Forces and potentials from energy bounds for ¹Σ⁺ and ³Σ⁺ in BeLiH⁶⁺ (line with spacings R and 2R, R = 1 bohr)

Two electrons move in the continuum around fixed nuclei: Li, H and Be lie on a line in that order, with spacings R and 2R, where R = 1. In atomic units Ĥ = h₁ + h₂ + 1/r₁₂, with h = −∇²/2 − 3/r_Li − 1/r_H − 4/r_Be. Energies omit the nuclear repulsion, 3/1 + 4/2 + 12/3 = 9. The point group is C∞v, of whose rotations about the z axis only multiples of 45° are used to sort the states. In each of the sectors ¹Σ⁺ (totally symmetric) and ³Σ⁺, the levels are E₀ ≤ E₁ ≤ …, with each multiplet counted once. What does an enclosure of E₀ prove about the exact state?

Bounds are rounded outwards (lower ones and ρ down, upper ones up), and the factor 2λ + 2c − s is rounded up. Relative widths come from the printed numbers.

Certified lower bounds on the levels of h include −9.511 (1σ), −6.901 (2σ), −4.414 (3σ) and −3.250 (4σ). Their sums bound the levels of Ĥ, as the repulsion is positive. Bazley's projection, 1/r₁₂ ≥ (Q r₁₂ Q)⁻¹ with Q spanned by the pairs of 36 orbitals, restores part of it:

sector | some low configurations without repulsion | Bazley's E₀ ≥ | Bazley's E₁ ≥
¹Σ⁺ | (1σ)² −19.022, 1σ 2σ −16.412, 1σ 3σ −13.925 | −16.901 | −16.067
³Σ⁺ | 1σ 2σ −16.412, 1σ 3σ −13.925, 1σ 4σ −12.761 | −16.067 | −13.332

A normalized ψ of K correlated Gaussians has λ = ⟨Ĥ⟩ and r = (Ĥ − λ)ψ. Even with half its kinetic energy, h is certified to stay above −21. So with T the electrons' kinetic energy and any s > 0, Ĥ + c ≥ (T + s)/2 for c = 42 + s/2. Given ρ ≤ E₁ and μ ≥ ⟨r|(Ĥ + c)⁻¹|r⟩, the weighted Temple inequality bounds λ − E₀ by ε = μ(ρ + c)/(ρ − λ). Where Bazley's bound on E₀ is closer, ε is the distance to that. The part χ of ψ orthogonal to the exact state lies above ρ and has ⟨χ|Ĥ − E₀|χ⟩ ≤ ε, so ‖χ‖² ≤ b = ε/(ρ − λ) and ⟨χ|T|χ⟩ ≤ τ = 2ε + (2λ + 2c − s)b. By hydrogen's inequality ⟨χ|1/r|χ⟩ ≤ ‖χ‖‖∇χ‖, its 1/r₁₂ is at most √(bτ), and its Σ1/r over both electrons twice that. For an operator A ≥ 0, √⟨A⟩ obeys the triangle inequality, so the exact mean lies between the two values (√⟨ψ|A|ψ⟩ ± √⟨χ|A|χ⟩)², once the larger is divided by 1 − b. Each step is rounded outwards, with μ covering the rounding of λ, and each ± has one more unit in its last digit for the rounding of the root before it.

¹Σ⁺ has ρ = −16.067, s = 10 and c = 47. Some smaller bases give:

K | λ | μ | ε | b | τ | √(T in ψ) ± √τ | exact T
32 | −16.6655 | 0.000334 | 0.0173 | 0.0290 | 1.51 | 3.69 ± 1.24 | [6, 26]
64 | −16.66567 | 3.26×10⁻⁵ | 0.00169 | 0.00283 | 0.147 | 3.691 ± 0.385 | [10.9, 16.7]

At K = 128 (7.6 s), λ = −16.665683 and μ = 2.46×10⁻⁶. Rounding up, ε = 0.000128, b = 0.000128/0.598683 = 0.000214, τ = 2·0.000128 + 50.67·0.000214 = 0.0111 and √(bτ) = 0.00155.

A | mean in ψ | its root ± √(bound in χ) | exact mean | relative width
T | 13.6202 | 3.691 ± 0.107 | [12.8, 14.5] | 12%
1/r₁₂ | 2.18512 | 1.4782 ± 0.0395 | [2.06, 2.31] | 11%
Σ1/r_Li | 0.67108 | 0.8192 ± 0.0558 | [0.58, 0.77] | 28%
Σ1/r_H | 1.00954 | 1.0048 ± 0.0558 | [0.90, 1.13] | 23%
Σ1/r_Be | 7.36205 | 2.7133 ± 0.0558 | [7.06, 7.67] | 8.3%

³Σ⁺ has ρ = −13.332, s = 10 and c = 47. Some smaller bases give:

K | λ | μ | ε | b | τ | √(T in ψ) ± √τ | exact T
32 | −16.0478 | 0.00192 | 0.0192 | 0.00707 | 0.406 | 3.524 ± 0.639 | [8.3, 17.5]
64 | −16.04857 | 0.000139 | 0.00173 | 0.000637 | 0.0366 | 3.524 ± 0.193 | [11.0, 13.9]
128 | −16.0486281 | 6.44×10⁻⁶ | 0.0000799 | 2.95×10⁻⁵ | 0.00170 | 3.5242 ± 0.0414 | [12.12, 12.72]

At K = 256 (22 s), λ = −16.0486301 and μ = 1.35×10⁻⁶. Rounding up, ε = 0.0000168, b = 0.0000168/2.7166301 = 6.19×10⁻⁶, τ = 2·0.0000168 + 51.91·6.19×10⁻⁶ = 0.000355 and √(bτ) = 4.69×10⁻⁵.

A | mean in ψ | its root ± √(bound in χ) | exact mean | relative width
T | 12.41996 | 3.5242 ± 0.0190 | [12.28, 12.56] | 2.3%
1/r₁₂ | 0.344776 | 0.58718 ± 0.00686 | [0.336, 0.353] | 4.9%
Σ1/r_Li | 3.285149 | 1.81250 ± 0.00970 | [3.250, 3.321] | 2.2%
Σ1/r_H | 1.591193 | 1.26142 ± 0.00970 | [1.566, 1.616] | 3.1%
Σ1/r_Be | 4.341683 | 2.08367 ± 0.00970 | [4.301, 4.383] | 1.9%

The total energy E is E₀ ∈ [λ − ε, λ] plus the centres' own 9. The virial theorem gives the force on a uniform stretch, −R dE/dR = E + ⟨T⟩:

state | E | E + ⟨T⟩ | dE/dR | the frame tends to
¹Σ⁺ | [−7.6659, −7.6656] | [5.1341, 6.8344] | [−6.9, −5.1] | expand
³Σ⁺ | [−7.0487, −7.0486] | [5.2313, 5.5114] | [−5.52, −5.23] | expand

The exact means are ordered as follows.
T: ³Σ⁺ < ¹Σ⁺
1/r₁₂: ³Σ⁺ < ¹Σ⁺
Σ1/r_Li: ¹Σ⁺ < ³Σ⁺
Σ1/r_H: ¹Σ⁺ < ³Σ⁺
Σ1/r_Be: ³Σ⁺ < ¹Σ⁺